Moment hierarchy for the spin-1 Heisenberg model on a bond-depleted triangular lattice, J = (−0.6, 0.2, 1, 0.4)

Spins 1 sit on an infinite triangular lattice with 1/3 of its bonds removed. Its 2D cell has two sites (A, B), and A(1,0) is A shifted by (1,0) cells. Each cell's four bonds form four symmetry classes:
class 1, J₁ = −0.6: A–A(1,0) (making chains)
class 2, J₂ = 0.2: A–B (making dimers)
class 3, J₃ = 1: A–B(−1,0) (making dimers)
class 4, J₄ = 0.4: A–B(0,1) (making dimers)
H = Σ J Sᵢ·Sⱼ counts each bond once, with ħ = 1. Bound the ground-state energy per site, e.

Bounds and proved ranges are rounded outwards (lower ends down, upper ends up), and a tiny safety margin can shift even round values. Gaps and percentages come from the printed numbers.

Let c₁, c₂, c₃, c₄ be the means of ⟨S·S⟩ over each class. Then e = −0.3 c₁ + 0.1 c₂ + 0.5 c₃ + 0.2 c₄. Squares give a first bound. Their four-spin terms cancel by S×S = iS, and an unbonded pair is given its extreme S·S.
Let S be A's spin, and L₁ the sum over A(1,0), A(−1,0), L₂ the spin of B, L₃ the spin of B(−1,0) and L₄ the spin of B(0,1). For U = −3S + 0.7 L₁ − 0.8 L₃ − 0.2 L₄ + iS×(−0.6 L₁ + L₃ + 0.3 L₄) and V = 3.2 + S·(−0.6 L₁ + L₃ + 0.3 L₄),
  0 ≤ U†·U + V² = 28.24 − 12.84 S·L₁ + 14.6 S·L₃ + 4.71 S·L₄ + 1.21 L₁² − 3.52 L₁·L₃ − L₁·L₄ + 2.64 L₃² + 1.52 L₃·L₄ + 0.22 L₄².
On average S·L₁ = 2c₁, S·L₃ = c₃, S·L₄ = c₄, L₁² ≤ 6, L₁·L₃ ≥ −2 + c₂, L₁·L₄ ≥ −4, L₃² = 2, L₃·L₄ ≤ 1 and L₄² = 2, so −25.68 c₁ − 3.52 c₂ + 14.6 c₃ + 4.71 c₄ ≥ −53.78.
Let S be B's spin, and L₂ the spin of A, L₃ the spin of A(1,0) and L₄ the spin of A(0,−1). For U = −2.7 S − 0.4 L₂ − L₃ − 0.5 L₄ + iS×(0.4 L₂ + L₃ + 0.5 L₄) and V = 2.7 + S·(0.4 L₂ + L₃ + 0.5 L₄),
  0 ≤ U†·U + V² = 21.87 + 6S·L₂ + 13.2 S·L₃ + 7.35 S·L₄ + 0.48 L₂² + 2.4 L₂·L₃ + 1.2 L₂·L₄ + 3L₃² + 3L₃·L₄ + 0.75 L₄².
On average S·L₂ = c₂, S·L₃ = c₃, S·L₄ = c₄, L₂² = 2, L₂·L₃ = c₁, L₂·L₄ ≤ 1, L₃² = 2, L₃·L₄ ≤ 1 and L₄² = 2, so 2.4 c₁ + 6c₂ + 13.2 c₃ + 7.35 c₄ ≥ −34.53.
Multiplying by 0.00859 and 0.02171 and adding gives e ≥ −1.21162 + R, with the remainder R = −0.13152 c₁ − 0.00003 c₂ + 0.08802 c₃ − 0.00003 c₄ (rounded away from zero). Since c₁ ≤ 1, c₂ ≤ 1, c₃ ≥ −2 and c₄ ≤ 1, R ≥ −0.30762. So e ≥ −1.5193.

Any state bounds e from above. These repeat a unit along the given cell vectors, perhaps with commuting or disjoint gates on top, so that interval arithmetic can evaluate them on the infinite lattice.
optimized unit | repeated by | e ≤
two unentangled spins | (1,0) (0,1) | −1.1 + 10⁻⁶
two spins with 4 commuting gates exp(−iθSᶻSᶻ), one a bond, in local axes | (1,0) (0,1) | −1.2685
one 8-site cluster | (2,0) (1,−2) | −1.2723
one 8-site cluster joined by two 3-site and one 2-site gate | (2,0) (1,−2) | −1.2887

The matrix ⟨P†Q⟩ over any list of operators is positive semidefinite in every state. A ground state averaged over symmetries keeps its energy, so entries can be equated under translations, and many vanish or coincide by spin symmetries and time reversal. Optimizing over the remaining entries, or moments, is a semidefinite program, whose dual certificate is verified in interval arithmetic. Lists are centred on A and B, with 1 included, and reach is the sum of an operator's sites' distances from the centre, in bonds. For example, with A, A(1,0), B as sites 0 to 2, the matrix's real part, summed over components, includes
P \ Q | S₀ | S₁ | S₂ | iS₀×S₁ | iS₀×S₂
S₀ | 2 | c₁ | c₂ | −c₁ | −c₂
S₁ | c₁ | 2 | c₃ | c₁ | 0
S₂ | c₂ | c₃ | 2 | 0 | c₂
iS₀×S₁ | −c₁ | c₁ | 0 | 4 − c₁ − ⟨(S₀·S₁)²⟩ | 2c₃ − Re⟨(S₀·S₁)(S₀·S₂)⟩
iS₀×S₂ | −c₂ | 0 | c₂ | 2c₃ − Re⟨(S₀·S₁)(S₀·S₂)⟩ | 4 − c₂ − ⟨(S₀·S₂)²⟩

rung | operators added (how many at each centre) | moments | e ≥ | relative gap to −1.2887 | uncertified c₁, c₂, c₃, c₄ | seconds
1 | Sᵢ to reach 1 (6+4) | 14 | −2.2001 | 71% | 2.00, −2.00, −2.00, −2.00 | <0.1
2 | Sᵢ to reach 2 (16+14) | 49 | −2.2001 | 71% | 2.00, −2.00, −2.00, −2.00 | <0.1
3 | Sᵢ·Sⱼ on bonds to reach 4 (23+20) | 186 | −2.2001 | 71% | 2.00, −2.00, −2.00, −2.00 | <0.1
4 | Sᵢ×Sⱼ on bonds to reach 3 (17+14) | 360 | −1.3665 | 6.0% | 0.87, −1.01, −1.58, −1.06 | 0.1
5 | rank-2 SᵢSⱼ on bonds to reach 3 (17+14) | 360 | −1.3665 | 6.0% | 0.87, −1.01, −1.58, −1.06 | 0.1
6 | products of spins two steps apart to reach 2 (54+36) | 1167 | −1.3474 | 4.6% | 0.85, −0.99, −1.57, −1.03 | 0.7
7 | three-spin products to reach 2 (40+12) | 1307 | −1.3411 | 4.1% | 0.85, −0.99, −1.56, −1.03 | 0.9
8 | Sᵢ to reach 5 (76+74); Sᵢ×Sⱼ on bonds to reach 5 (43+36); rank-2 SᵢSⱼ on bonds to reach 4 (23+20) | 4264 | −1.3239 | 2.7% | 0.84, −0.97, −1.55, −1.00 | 17
Rank 2 is the symmetric traceless part of the tensor product, and pairs two steps apart get all three products. Three-spin products live on connected triples, as Sᵢ(Sⱼ·Sₖ) and Sᵢ·(Sⱼ×Sₖ). The levels of a bond require −c₁ ≥ −1, but rungs 1, 2 and 3 have −2.00, −2.00 and −2.00. Rung 4 has −0.87.

Starting from rung 7's −1.3411, each group of operators is either dropped or extended by one shell, and the extensions' gains were used to choose rung 8:
operators | e ≥ if dropped | next reach (how many) | moments | e ≥ if extended
Sᵢ | −1.3634 | 3 (31+29) | 1614 | −1.3327
Sᵢ·Sⱼ on bonds | −1.3456 | 5 (43+36) | 1683 | −1.3408
Sᵢ×Sⱼ on bonds | −1.3701 | 4 (23+20) | 1535 | −1.3397
rank-2 SᵢSⱼ on bonds | −1.3411 | 4 (23+20) | 1535 | −1.3411
products of spins two steps apart | −1.3499 | 3 (96+66) | 2027 | −1.3396
three-spin products | −1.3474 | 3 (80+52) | 2222 | −1.3391
Dropping Sᵢ×Sⱼ on bonds costs most, 0.029 or 55% of that rung's gap. Of the extensions that were run, that of Sᵢ gains most, 0.0084 or 16% of that rung's gap.

Rung 8 raises the −1.5193 worked out above to −1.3239, with a separate certificate that isn't printed. So −1.3239 ≤ e ≤ −1.2887, which is 0.1887 to 0.2239 below the unentangled state's −1.1. Quantum Monte Carlo on 896 sites at temperature 1/20 gives an uncertified −1.3050 ± 0.0003, 54% of the way from the lower bound to the upper. Minimizing and maximizing a mean under rung 7 and e ≤ −1.2887 bounds it too.
symmetry-averaged mean | rung 8, uncertified | best trial state | proved range
c₁ | 0.837 | 0.820 | 0.570 to 0.981
c₂ | −0.971 | −0.930 | −1.323 to −0.571
c₃ | −1.552 | −1.502 | not run
c₄ | −0.998 | −0.994 | −1.390 to −0.530
S·S on A–B(−1,1) (2 steps) | −0.777 | not run | −1.208 to −0.211
S·S on A–A(0,1) (2 steps) | 0.749 | not run | 0.174 to 0.984
S·S on A–B(−2,1) (3 steps) | −0.739 | not run | −1.287 to 0.341
S·S on A–A(1,−1) (3 steps) | 0.729 | not run | not run
S·S on A–A(2,−1) (4 steps) | 0.707 | not run | not run

At other values of the spin S, rung 7 and a state with commuting gates, its repeating unit and angles chosen afresh for each row, give these bounds, beside the rung's uncertified means, all divided by S²:
S | e/S² ≥ | e/S² ≤ | relative gap | c₁ | c₂ | c₃ | c₄ | S·S on A–B(−1,1)
1/2 | −1.6846 | −1.5466 | 8.9% | 0.60 | −0.75 | −2.55 | −0.76 | −0.46
3/2 | −1.2511 | −1.2063 | 3.7% | 0.91 | −1.01 | −1.34 | −1.04 | −0.90
2 | −1.2100 | −1.1777 | 2.7% | 0.94 | −1.01 | −1.24 | −1.04 | −0.93
5/2 | −1.1865 | −1.1613 | 2.2% | 0.95 | −1.01 | −1.19 | −1.03 | −0.95
3 | −1.1713 | −1.1505 | 1.8% | 0.96 | −1.01 | −1.15 | −1.03 | −0.96